XY star of six spins with a mode that reaches three spins

With Pauli matrices X, Y, Z, and no cut-off on the quanta, whose energy is the unit,
H = h + a†a + gV(a + a†), g = 0.8,
h = 0.5(X₁X₂ + Y₁Y₂ + X₁X₃ + Y₁Y₃ + X₁X₄ + Y₁Y₄ + X₁X₅ + Y₁Y₅ + X₁X₆ + Y₁Y₆),
V = Z₁ + Z₃ + Z₆.
Enclose the lowest energy E.

Bounds, which may include a small safety margin, are rounded outwards (lower ones down, upper ones up). Gaps come from the printed numbers.

h has the lowest level −3.000. With |A|² = A†A, dropping |a + gV|² leaves h − 0.64V² ≥ −6.491, where
V² = 3 + 2(Z₁Z₃ + Z₁Z₆ + Z₃Z₆).
The bound ignores the commutators
C = [h, V] = i(X₁Y₂ − Y₁X₂ + X₁Y₄ − Y₁X₄ + X₁Y₅ − Y₁X₅),
D = [V, C] = −2(X₁X₂ + Y₁Y₂ + X₁X₄ + Y₁Y₄ + X₁X₅ + Y₁Y₅),
C†C = 6 − 2(Z₁Z₂ + Z₁Z₄ + Z₁Z₅ − X₂X₄ − Y₂Y₄ − X₂X₅ − Y₂Y₅ − X₄X₅ − Y₄Y₅).

Eigenstates have ⟨[H, Va]⟩ = ⟨(C − V)a − gV²⟩ = 0. Adding cg times this and its adjoint turns the square into |a + g(1 − c)V − gcC|², and leaves h − g²[(1 + c²)V² − c(1 − c)D + c²C†C]. Its lowest level, a lower bound on E for any c, is at least −6.411 at c = 0.03, −6.379 at 0.05, −6.372 at 0.1, −6.469 at 0.15 and −6.667 at 0.2 (near the best of eleven values tried, 30 ms in all). For c = 0.1 the operator is
h − 0.6464V² + 0.0576D − 0.0064C†C = −1.9776 + 0.3848(X₁X₂ + Y₁Y₂ + X₁X₄ + Y₁Y₄ + X₁X₅ + Y₁Y₅) + 0.0128(Z₁Z₂ + Z₁Z₄ + Z₁Z₅ − X₂X₄ − Y₂Y₄ − X₂X₅ − Y₂Y₅ − X₄X₅ − Y₄Y₅) + 0.5(X₁X₃ + Y₁Y₃ + X₁X₆ + Y₁Y₆) − 1.2928(Z₁Z₃ + Z₁Z₆ + Z₃Z₆).

The adiabatic bound works with the coordinate q = (a + a†)/2 instead. The zero-point energy of an oscillator of frequency κ gives a†a ≥ (1 − κ²)q² − (1 − κ)/2, and what is left can be minimized at each q. The lowest level of h + 1.6qV is concave in q, so it lies above its chords, and its slope is at most 4.8 in size. At q = 0, ±0.4, …, ±2.8 it is at least −3.001, −3.723, −5.089, −6.688, −8.409, −10.197, −12.025, −13.876. With κ = 0.05 the worst piece is −1.057 − 4.57q + 0.9975q² − 0.475, at q ≈ 2.291, so E ≥ −6.767. A finer and wider grid gives −6.763 at κ = 0.05, and a coherent state at q = 2.3 gives E ≤ −6.274.

Ritz gives −3.629 with 1 quantum, −4.340 with 2, −5.302 with 4, −6.111 with 8 and −6.29514 with 16. From below, E ≥ x if every 64×64 pivot Fₙ = h + n − x − (n + 1)g²VFₙ₊₁⁻¹V is positive, where a completed square shows Fₙ ≥ n/2 for large n. With that and Ritz at 40 quanta, E is in [−6.2955171, −6.2955170] (0.2 s). Relative to the shift from h's level (≈ 3.30) the gaps are 5.9% (square), 2.3% (commutator) and 14% (adiabatic).

uncertified means | h | V² | D | C†C
lowest level at c = 0 | −1.38 | 7.99 | 5.15 | 15.96
at c = 0.1 | −1.14 | 8.32 | 4.32 | 15.98
Ritz state, with ⟨a†a⟩ ≈ 5.2 | −1.05 | 8.40 | 4.05 | 15.99

As g varies, with the lower bounds on the left:
g | square | commutator (c) | adiabatic (κ) | E | coherent state
0.2 | −3.076 | −3.054 (0.15) | −3.091 (0.82) | [−3.034, −3.033] | −2.999
0.4 | −3.370 | −3.280 (0.15) | −3.490 (0.35) | [−3.179, −3.178] | −3.087
0.6 | −4.409 | −4.271 (0.1) | −4.604 (0.1) | [−4.180, −4.179] | −4.127
0.8 | −6.491 | −6.372 (0.1) | −6.763 (0.05) | [−6.296, −6.295] | −6.274
1.2 | −13.303 | −13.232 (0.03) | −13.692 (0) | [−13.196, −13.195] | −13.186
1.6 | −23.235 | −23.191 (0.02) | −23.671 (0) | [−23.172, −23.171] | −23.168